Sturmian bounds for H₁₆¹⁵⁺ as an eclipsed heptagonal dumbbell

Nucleus 1 (charge 1) is at (0,0,0.9); nucleus 2 (charge 1) is at (0,0,−0.9); nuclei 3–9 (charge 1) are at height z = 1.8, 1.725 from the z axis, at azimuths 0°, 360/7°, …, 2160/7°; nuclei 10–16 (charge 1) are at height z = −1.8, 1.725 from the z axis, at azimuths 0°, 360/7°, …, 2160/7°. They are held fixed. An electron in ℝ³, at distances r₁, …, r₁₆ from them, has H = −½Δ − 1/r₁ − … − 1/r₁₆ in atomic units. We enclose its ground energy E.

Bounds are rounded outwards (lower ones down, upper ones up), and the ratios Mv/v up for E's lower bound and down for its upper one. Gaps and percentages of −E come from the printed bounds.

The point group D₇h makes the sites within {1,2} and {3–16} equivalent. The table gives the distances Rᵢⱼ, the potential of the other charges Zⱼ, and ⟨H⟩ (rounded up) in each nucleus's own 1s orbital. Distances, overlaps and matrices are shown rounded, but used unrounded.
site | to 1,2 | to 3–16 | Σ Zⱼ/Rᵢⱼ | 1s energy
1 | 1.8 | 1.95 (×7), 3.20 (×7) | 6.34 | −6.56
3 | 1.95, 3.20 | 1.50 (×2), 2.70 (×2), 3.36 (×2), 3.6, 3.90 (×2), 4.50 (×2), 4.93 (×2) | 5.14 | −5.42
Site 1 gives E ≤ −6.56, and merging all 16 units of charge gives E ≥ −128.

In the inner product of −½Δ + k²/2, k/rᵢ = Σₙ Pᵢₙ/n, where Pᵢₙ projects on the n² Sturmians of shell n about site i (hydrogen orbitals, all with exponent k). So H ≥ −k²/2 exactly when K = Σ ZᵢPᵢₙ/n is at most k (Birman–Schwinger). Past shell N, replacing 1/n by 1/(N+1) raises K and gives a lower bound on E, while replacing it by 0 gives an upper bound. As Σₙ Pᵢₙ = 1, either leaves a finite matrix.

For N = 1, K ≤ 8 + ½Σ ZᵢPᵢ₁, and that sum's nonzero eigenvalues are those of Mᵢⱼ = S(Rᵢⱼ)Zⱼ, with the overlap S(R) = (1+kR)e^(−kR). For a positive v, the top one lies between the least and greatest (Mv)ᵢ/vᵢ (Collatz–Wielandt). At k = 8.6, S(1.50) = 3.6×10⁻⁵ and the rest are under 0.0005. With v = 1 the greatest ratio is 1.001. So K ≤ 8 + 1.001/2 ≤ 8.6, and E ≥ −36.98.
For the upper bound, K ≥ Σ ZᵢPᵢ₁. At k = 1.8, S(1.50) = 0.250, S(1.8) = 0.166, S(1.95) = 0.136, S(2.70) = 0.046, S(3.20) = 0.021, S(3.36) = 0.017, S(3.6) = 0.011, S(3.90) = 0.0072, S(4.50) = 0.0028 and S(4.93) = 0.0014. Here are M, with its columns summed over equivalent sites, and a v:
M | 1,2 | 3–16 | v | Mv/v
1 | 1.166 | 1.098 | 1 | 2.263
3 | 0.157 | 1.658 | 1 | 1.814
So K reaches 1.814 ≥ 1.8, and E ≤ −1.62.

More shells, with k tuned, give these bounds in interval arithmetic. Only functions invariant under D₇h are needed, as the ground state is positive.
N | functions | tail 16/(N+1) | lower | upper | gap/(−E) | time
1 | 2 | 8 | −36.2 | −1.6 | 503% | 20 ms
2 | 7 | 16/3 | −18.1 | −2.6 | 225% | 20 ms
3 | 16 | 4 | −11.4 | −3.6 | 113% | 30 ms
4 | 30 | 16/5 | −8.52 | −4.58 | 57% | 30 ms
6 | 77 | 16/7 | −7.09 | −6.10 | 14% | 30 ms
8 | 157 | 16/9 | −6.91 | −6.74 | 2.5% | 60 ms
12 | 457 | 16/13 | −6.885 | −6.869 | 0.23% | 0.3 s
16 | 1000 | 16/17 | −6.8814 | −6.8760 | 0.079% | 1.4 s
20 | 1862 | 16/21 | −6.8804 | −6.8777 | 0.039% | 6.7 s
From N = 12 to 20 the gap falls like N^−3.5. The upper bound passes site 1's −6.56 by N = 8. An uncertified Ritz calculation in 516 Gaussians gives −6.8793.

A cut only misprices the weight beyond it. Here, uncertified, are the N = 20 trial state's weights ⟨Pᵢₙ⟩ in percent, the Gaussians' ⟨1/rᵢ⟩ = −∂E/∂Zᵢ, and the same derivative of the N = 2 lower bound.
site | n=1 | 2 | 3 | 4 | 5 | 6 | 7 | n>7 | ⟨1/rᵢ⟩ | at N=2
1 | 17.2 | 24.4 | 20.6 | 17.1 | 12.9 | 5.9 | 1.3 | 0.6 | 0.911 | 2.03
3 | 0.6 | 2.5 | 7.7 | 15.9 | 21.9 | 20.2 | 14.4 | 16.8 | 0.413 | 2.28
So ⟨−½Δ⟩ ≈ −6.879 + 2×0.911 + 14×0.413 ≈ 0.73. Cutting only some sites from 12 shells to 2 drops the lower bound from −6.885 to −16.70 for {3–16} (143% of −E) and −7.106 for {1,2} (3.2%).

Multiplying every length by t, at N = 12, with the nuclear repulsion U ≥ 42.31/t:
t | E | gap/(−E) | E + U at least
0.25 | [−22.6733, −22.6682] | 0.022% | 146
0.5 | [−12.6833, −12.6758] | 0.059% | 71.9
0.75 | [−8.892, −8.881] | 0.12% | 47.5
1 | [−6.885, −6.869] | 0.23% | 35.4
1.25 | [−5.642, −5.620] | 0.39% | 28.2
1.5 | [−4.798, −4.768] | 0.63% | 23.4
2 | [−3.736, −3.665] | 1.9% | 17.4
E rises with t (Lieb–Simon), so each row's lower bound holds out to the next, starting from −128 at t = 0. That keeps E + U above hydrogen's −0.5 for all t ≤ 2.